Two-sided Dirac bounds for an inner electron in a screened Cr atom

In the continuum in three dimensions (ħ = c = 1, unit mass), the radial Dirac equations are G′ + κG/r = (1 + E − V)F and F′ − κF/r = (1 − E + V)G, with V = −0.175e^(−0.024r)/r. This is a rounded one-electron model for Z = 24, with mc² taken as 511 keV. The less singular solution is taken at r = 0. Bound the lowest level above −1 for κ = −1 (1s1/2), κ = −2 (2p3/2) and κ = 1 (2p1/2). Errors are relative to the binding energy 1 − E.

Bounds are rounded outwards (lower ones down, upper ones up). Errors come from the printed numbers.

Eliminating F shows that Q = ∫[(G′ + κG/r)²/(1 + E − V) + (1 − E + V)G²] dr vanishes on an eigenfunction. Its denominator is positive for E > −1, as V ≤ 0. Completing the square with any guess y(r) for −F/G gives Q ≥ ∫(1 + y²)(L − E)G² dr, where L = V + (1 − y² + y′ − 2κy/r)/(1 + y²). So E ≥ inf L. Since Q falls as E rises, any G with Q < 0 at a trial energy under 1 puts a level below it (Talman's minimax). Averages are taken in G². From a simple start, and with coefficients from convex optimization, each step adds the term that does best and can be rounded and proved in interval arithmetic, with near ties going to the shorter formula. A few of the others, picked by rank, are compared with it, using unrounded and uncertified optima. The tables give L at a few radii, the lower bound's error, and the time to round and prove it. Errors are measured from the middle of a validated node count's interval.

Take κ = −1 (1s1/2). As V ≥ −0.175/r, E ≥ √(1 − 0.175²) ≥ 0.9845 (33%).
1. With y = 0.0882, L = V + (0.99222076 + 0.1764/r)/1.00777924 ≥ 0.9845, tightest at r = ∞.
2. Adding r/(20 + r) removes 92% of the error. That gain would be 97% as large with e^(−0.05r) and 29% with r/√(1 + r²). With y = 0.09 − 0.0126r/(20 + r), y′ + 2y/r = 0.18/r − 0.0252(30 + r)/(20 + r)² and L ≥ 0.98808, tightest at r ≈ 4.5 and ∞.
3. Adding r e^(−0.05r) removes 97% of the error. That gain would be 99.6% as large with e^(−0.1r) and 29% with 1/(2 + r). With y = 0.08822 − 0.0118r/(20 + r) + 0.000427r e^(−0.05r), y′ + 2y/r = 0.17644/r − 0.0236(30 + r)/(20 + r)² + 0.00002135(60 − r)e^(−0.05r) and L ≥ 0.9883654, tightest at r ≈ 2.3 and 10.
4. Adding r/√(100 + r²) removes 34% of the error. That gain would be 46% as large with e^(−0.05r) and 6.9% with r/(0.5 + r). With y = 0.0882 − 0.0105r/(20 + r) + 0.00051r e^(−0.05r) − 0.00125r/√(100 + r²), y′ + 2y/r = 0.1764/r − 0.021(30 + r)/(20 + r)² + 0.0000255(60 − r)e^(−0.05r) − 0.0025(150 + r²)/(100 + r²)^(3/2) and L ≥ 0.9883683, tightest at r ≈ 3.3 and 13.
A node count gives 0.988373828 < E < 0.988373829.
step | L(1) | L(3.8) | L(7.7) | L(14) | L(20) | error | time
1 | 0.9887 | 0.9886 | 0.9884 | 0.9881 | 0.9879 | 33% | 9 ms
2 | 0.99011 | 0.98811 | 0.98823 | 0.98860 | 0.98883 | 2.5% | 40 ms
3 | 0.9883837 | 0.9883686 | 0.9883671 | 0.9883739 | 0.9884219 | 0.072% | 0.1 s
4 | 0.9883888 | 0.9883687 | 0.9883723 | 0.9883691 | 0.9883976 | 0.048% | 0.3 s
G = r e^(−0.18r) has ⟨V⟩ = −567/20480 ≈ −0.02768555 and ⟨0.18²/(1.988389 − V)⟩ ≈ 0.01607420, whose sum is below −0.011611, so E ≤ 0.988389 (0.13%). G = r^0.98 e^(−0.172r) has ⟨V⟩ ≈ −0.0269112111 and ⟨(0.02/r + 0.172)²/(1.9883743 − V)⟩ ≈ 0.0152854149, whose sum is below −0.0116257, so E ≤ 0.9883743 (0.0041%). The Schrödinger equation gives about 0.988489, rest mass included, which these bounds exclude even without the node count.

Take κ = −2 (2p3/2). As V ≥ −0.175/r, E ≥ √(1 − (0.175/2)²) ≥ 0.99616 (365%).
1. With y = 0.0204 + 0.02344e^(−0.01r), y′ + 4y/r = 0.0816/r + 0.0002344(400/r − 1)e^(−0.01r) and L ≥ 0.999167, tightest at r ≈ 30.
2. Adding r/(100 + r) removes 90% of the error. That gain would be 76% as large with r/√(10000 + r²). With y = 0.03 + 0.0139e^(−0.01r) − 0.01077r/(100 + r), y′ + 4y/r = 0.12/r + 0.000139(400/r − 1)e^(−0.01r) − 0.04308(125 + r)/(100 + r)² and L ≥ 0.99917282, tightest at r ≈ 18 and 46.
3. Adding r/√(10000 + r²) removes 88% of the error. That gain would be 82% as large with e^(−0.05r). With y = 0.0387 + 0.005154e^(−0.01r) − 0.01377r/(100 + r) − 0.005315r/√(10000 + r²), y′ + 4y/r = 0.1548/r + 0.00005154(400/r − 1)e^(−0.01r) − 0.05508(125 + r)/(100 + r)² − 0.02126(12500 + r²)/(10000 + r²)^(3/2) and L ≥ 0.999173411, tightest at r ≈ 39 and 110.
A node count gives 0.9991734938 < E < 0.9991734939.
step | L(8) | L(18) | L(32) | L(51) | L(90) | error | time
1 | 0.9991841 | 0.9991713 | 0.9991672 | 0.9991769 | 0.9992196 | 0.79% | 80 ms
2 | 0.99917845 | 0.99917289 | 0.99917311 | 0.99917290 | 0.99918116 | 0.082% | 0.1 s
3 | 0.999174338 | 0.999173449 | 0.999173437 | 0.999173474 | 0.999173510 | 0.010% | 0.2 s
G = r² e^(−0.075r) has ⟨V⟩ = −328125/90531968 ≈ −0.00362441 and ⟨0.075²/(1.999185 − V)⟩ ≈ 0.00280856, whose sum is below −0.000815, so E ≤ 0.999185 (1.4%). G = r^1.81 e^(−0.0678r) has ⟨V⟩ ≈ −0.003634044 and ⟨(0.19/r + 0.0678)²/(1.9991773 − V)⟩ ≈ 0.002811338, whose sum is below −0.0008227, so E ≤ 0.9991773 (0.46%).

Take κ = 1 (2p1/2).
1. With y = −0.33 + 0.338r/√(100 + r²), y′ − 2y/r = 0.66/r − 0.676(50 + r²)/(100 + r²)^(3/2) and L ≥ 0.99865, tightest at r ≈ 27.
2. Adding r/(1 + r²) removes 65% of the error. That gain would be 92% as large with 1/(1 + r). With y = −0.13 + 0.1525r/√(100 + r²) − 0.78r/(1 + r²), y′ − 2y/r = 0.26/r − 0.305(50 + r²)/(100 + r²)^(3/2) + 0.78(1 + 3r²)/(1 + r²)² and L ≥ 0.99898, tightest at r ≈ 25 and ∞.
3. Adding r e^(−0.02r) removes 54% of the error. That gain would be 99% as large with r/(2500 + r²). With y = −0.089 + 0.107r/√(100 + r²) − 0.905r/(1 + r²) + 0.00044r e^(−0.02r), y′ − 2y/r = 0.178/r − 0.214(50 + r²)/(100 + r²)^(3/2) + 0.905(1 + 3r²)/(1 + r²)² − 0.0000088(50 + r)e^(−0.02r) and L ≥ 0.999074, tightest at r ≈ 9.0 and 31.
A node count gives 0.99915403 < E < 0.99915404.
step | L(8) | L(18) | L(31) | L(51) | L(90) | error | time
1 | 0.999257 | 0.999005 | 0.998694 | 0.999160 | 0.999619 | 60% | 90 ms
2 | 0.999047 | 0.999061 | 0.999013 | 0.999190 | 0.999273 | 21% | 0.2 s
3 | 0.999111 | 0.999110 | 0.999074 | 0.999082 | 0.999153 | 9.5% | 0.2 s
G = r² e^(−0.076r) has ⟨V⟩ ≈ −0.00369952 and ⟨(3/r − 0.076)²/(1.999167 − V)⟩ ≈ 0.00286603, whose sum is below −0.000833, so E ≤ 0.999167 (1.5%). G = r^1.81 e^(−0.0688r) has ⟨V⟩ ≈ −0.003716969 and ⟨(2.81/r − 0.0688)²/(1.9991572 − V)⟩ ≈ 0.002874130, whose sum is below −0.0008428, so E ≤ 0.9991572 (0.37%).

Without the node counts, the best bounds above put E(−2) − E(−1) between 5.5183 and 5.5234 keV, and E(1) − E(−2) between −0.053 and −0.008 keV, which fixes the sign of this spin–orbit splitting.